Temple's bound with a proved gap for a 12-site piece of the triangular lattice in the Hubbard model

The sites, with one orbital each, lie on a triangular grid:

 1       2   3
   4   5   6
 7   8   9
  10  11  12

The 21 nearest-neighbour bonds are 2–3, 4–5–6, 7–8–9, 10–11–12, 1–4, 2–5, 2–6, 3–6, 4–7, 4–8, 5–8, 5–9, 6–9, 7–10, 8–10, 8–11, 9–11 and 9–12. The Hamiltonian is H = −t Σ hᵢⱼ + U Σ nᵢ↑nᵢ↓, where hᵢⱼ = Σσ (c†ᵢσ cⱼσ + h.c.) hops along a bond. Here t = 1 and U = 3, so energies are in units of t.

With five electrons and total spin 1/2, this finite lattice model has 8,580 multiplets, with energies E₀ ≤ E₁ ≤ …. We bound E₀ from both sides, using only products of the Hamiltonian with vectors.

Bounds are rounded outwards: lower ones (including Temple's ρ) down, and upper ones (the mean energies) up. Differences and percentages come from the printed numbers.

Temple's inequality says that a state with mean energy m and variance σ² gives E₀ ≥ m − σ²/(ρ − m), provided that m < ρ ≤ E₁. It follows from ⟨(H − E₀)(H − ρ)⟩ ≥ 0. A Ritz value for E₁ is an upper bound, so it can't serve as ρ. But the repulsion is positive, so no level Eⱼ falls as U grows, and at U = 0 all are known. The one-electron levels are −4.0772, −2.4496, −1.7546, −0.8599, −0.2516, 0.4565, 0.6476, 0.8830, 1.4900, 1.6160, 2.0743 and 2.2255. Listing their occupations from the lowest up, the free doublets begin:

level | occupations | energy
E₀ | 221 | −14.8082
E₁ | 212 | −14.1132
E₂ | 2201 | −13.9135
E₃ | 22001 | −13.3052
E₄–E₅ | 2111 | −13.2185

The free E₁ gives ρ = −14.114, but at U = 3 the best trial state has m = −13.5870446, which is above it. So start from E₃ ≥ −13.306 and raise U in steps, with the start and the steps planned from the numerical low spectrum up to the final U. Eⱼ ≥ x means that at most j levels lie below x, so finding i of them in a window under x leaves at most j − i below the window, there and at all larger U. Residuals verify each value to 10⁻⁴ (0.09 s in all, without the planning).

U | known | eigenvalues found below that | conclusion
1.2 | E₃ ≥ −13.306 | −13.3214 | E₂ ≥ −13.322
1.65 | E₂ ≥ −13.322 | −13.334905 | E₁ ≥ −13.336

So ρ = −13.336 is valid at U = 3, whereas such a chain from E₂ is estimated to end near −13.93. The trial states are Lanczos vectors grown from the free ground doublet, which has Σ⟨nᵢ↑nᵢ↓⟩ = 0.0007 + 0.0654 + 0.0268 + 0.0355 + 0.0561 + 0.0954 + 0.0364 + 0.0828 + 0.0505 + 0.0267 + 0.0504 + 0.0083 = 0.5350, and so m ≈ −14.8082 + 3×0.5350. The tridiagonal matrix begins with −13.20, −3.75, −1.08, −0.17, −2.00 on its diagonal and 1.83, 2.98, 6.45, 5.57 beside it. Lehmann's bound is Temple's for the vector of the same Krylov space that makes it highest. Widths are shares of the 0.384 that m gains in all.

Lanczos steps | m ≥ E₀ | σ² | ρ − m | Temple | width | Lehmann | width
0 | −13.203 | 3.36 | −0.133 | no bound | – | no bound | –
1 | −13.546 | 0.300 | 0.210 | −14.98 | 373% | −14.88 | 347%
2 | −13.572 | 0.0920 | 0.236 | −13.97 | 104% | −13.87 | 78%
3 | −13.581 | 0.0293 | 0.245 | −13.71 | 34% | −13.666 | 22%
4 | −13.5852 | 0.0102 | 0.2492 | −13.627 | 11% | −13.613 | 7.2%
6 | −13.5866 | 0.00155 | 0.2506 | −13.5928 | 1.6% | −13.5903 | 0.96%
8 | −13.58690 | 0.000532 | 0.25090 | −13.5891 | 0.57% | −13.58786 | 0.25%
10 | −13.58700 | 0.000161 | 0.25100 | −13.58765 | 0.17% | −13.58729 | 0.076%
12 | −13.587037 | 0.0000455 | 0.251037 | −13.58722 | 0.048% | −13.587120 | 0.022%
15 | −13.5870446 | 0.0000035 | 0.2510446 | −13.587059 | 0.0038% | −13.587053 | 0.0022%

Taking E₀ ≈ −13.5870446, after two steps the upper bound is off by 0.015 and Temple's by 0.38. The inequality allows the admixed states to sit at ρ, 0.251 above E₀, while their typical excitation energy σ²/(m − E₀) is 0.0920/0.015 ≈ 6.1. The numerical E₁ ≈ −12.876 in place of ρ would narrow Temple's last bracket by a factor of 2.83. Temple's last bound is −13.587059, and Lehmann's best gives −13.587053 ≤ E₀ ≤ −13.5870446. This doublet is nondegenerate, with the next at least 0.2510446 higher.